A particle in a polyomino of 15 squares with one partition

· · · · · A
B C D E F G
H I J K · ·
L M N O · ·

A to O are unit squares. A wall of zero thickness stands between B and H. Bound the lowest eigenvalue λ of the continuum −∇² in the lettered region, with ψ = 0 on its walls. Then bound the probabilities of some well-occupied squares.

Bounds, including those on probabilities, are rounded outwards (lower ones down, upper ones up). Gaps and the probabilities' ranges come from the printed bounds.

Enlarging the region lowers λ, so the enclosing 6×4 box gives λ ≥ π²(1/36 + 1/16) ≥ 0.8910. Rounding it into a disc of the same area 15 also lowers it (Faber–Krahn), so λ ≥ 2.4048²π/15 ≥ 1.211. Along a wall-to-wall chord of length ℓ, the kinetic energy is at least π²/ℓ² per unit probability. Summed over the axis-parallel chords through a point, 1/ℓ² is 1/36 + 1/9 = 5/36 in C, D and E; 1/16 + 1/9 = 25/144 in I, J, K, M, N and O; 1/36 + 1/4 = 5/18 in G; 1/16 + 1/4 = 5/16 in H and L; 1/36 + 1 = 37/36 in B and F; 1/4 + 1 = 5/4 in A. So λ ≥ 5π²/36 ≥ 1.370.

The inscribed 3×3 rectangle CDEIJKMNO gives λ ≤ 2π²/9 ≤ 2.194. A better trial state mixes the normalized ground states of two rectangles, each extended by zero: u₁ on CDEIJKMNO (3×3, level 2.194) and u₂ on HIJKLMNO (4×2, level 3.085). Where they overlap, (∫uᵢuⱼ, ∫∇uᵢ·∇uⱼ) is (0.722, 1.24) for u₁u₂. These are rounded to the safe side, and ψ = 10u₁ + 3u₂ has ∫ψ² ≥ 152.32 and ∫|∇ψ|² ≤ 321.565, so λ ≤ 2.112.

Hersch's method gives each shared edge its own number p, and adds p∫ψ² over that edge to the energy on one side and −p∫ψ² on the other, which changes nothing in total. Each square then separates into intervals with these Robin coefficients at their ends (∞ at walls), and λ is at least the lowest square's level. The table gives each interval's two coefficients and its ground state, with rounded constants and coordinates measured within the square, and adds up the exact levels, each rounded down.

square | x ends: ground state | y ends: ground state | level ≥
A | (∞, ∞): sin(πx) | (−2.85, ∞): sinh(2.83(1−y)) | 9.869 − 8.011 = 1.858
B | (∞, −2.85): sinh(2.83x) | (∞, ∞): sin(πy) | −8.011 + 9.869 = 1.858
C | (2.85, −0.2): sin(1.03x + 0.35) | (−0.73, ∞): sin(0.876(1−y)) | 1.064 + 0.767 = 1.831
D | (0.2, 0.65): cos(0.869x − 0.23) | (−0.61, ∞): sin(1.04(1−y)) | 0.754 + 1.082 = 1.836
E | (−0.65, 2.83): sin(0.443(1−x) + 0.16) | (−0.38, ∞): sin(1.28(1−y)) | 0.196 + 1.645 = 1.841
F | (−2.83, 2.09): cosh(2.83(1−x) + 0.95) | (∞, ∞): sin(πy) | −8.026 + 9.869 = 1.843
G | (−2.09, ∞): sinh(2.02(1−x)) | (∞, 2.85): sin(2.43y) | −4.070 + 5.927 = 1.857
H | (∞, −1.46): sinh(1.23x) | (0.49, ∞): sin(1.83(1−y)) | −1.514 + 3.356 = 1.842
I | (1.46, −0.16): sin(0.856x + 0.53) | (0.5, 0.73): cos(1.05y − 0.44) | 0.732 + 1.104 = 1.836
J | (0.16, 0.67): cos(0.852x − 0.19) | (0.61, 0.61): cos(1.05y − 0.53) | 0.725 + 1.105 = 1.830
K | (−0.67, ∞): sin(0.963(1−x)) | (0.61, 0.38): cos(0.951y − 0.57) | 0.927 + 0.903 = 1.830
L | (∞, −0.84): sin(0.682x) | (∞, −0.49): sin(1.18y) | 0.464 + 1.382 = 1.846
M | (0.84, −0.14): cos(0.685x − 0.89) | (∞, −0.5): sin(1.17y) | 0.469 + 1.358 = 1.827
N | (0.14, 0.73): cos(0.863x − 0.16) | (∞, −0.61): sin(1.04y) | 0.744 + 1.082 = 1.826
O | (−0.73, ∞): sin(0.876(1−x)) | (∞, −0.61): sin(1.04y) | 0.767 + 1.082 = 1.849

Hence λ ≥ 1.826, set by N. Subdividing tightens this. Each row below uses the optimal p on its grid for the lower bound, and Rayleigh–Ritz with piecewise biquadratic functions for the upper one. Graded parts grow as 1:3:5:… from both ends.

parts per side | numbers p | functions | lower | upper | gap/upper | time
1 | 19 | 39 | 1.833 | 1.927 | 4.9% | 8 ms
2 equal | 98 | 197 | 1.855 | 1.911 | 2.9% | 30 ms
4 equal | 436 | 873 | 1.874 | 1.905 | 1.6% | 60 ms
8 equal | 1832 | 3665 | 1.885 | 1.901 | 0.84% | 0.3 s
8 graded | 1832 | 3665 | 1.8919 | 1.8987 | 0.36% | 0.2 s
16 graded | 7504 | 15009 | 1.8959 | 1.8981 | 0.12% | 1.2 s

The certificate's 1.826 closes 86% of the gap between the chords' 1.370 and the upper bound 1.8981.

Add a potential ±v where the ground state has probability P. As a trial state it gives λ(±v) ≤ λ ± vP, so with λ ≤ 1.8981, Hersch's lower bounds on λ(+v) and λ(−v) confine P.

place | v | λ(+v) ≥ | λ(−v) ≥ | proved range of P | best trial state
J | 0.5 | 2.0418 | 1.7365 | 28.7% to 32.4% | 30.6%
I | 0.5 | 1.9881 | 1.7886 | 18.0% to 21.9% | 19.8%
N | 0.5 | 1.9426 | 1.8412 | 8.9% to 11.4% | 10.2%
D | 0.5 | 1.9397 | 1.8441 | 8.3% to 10.8% | 9.5%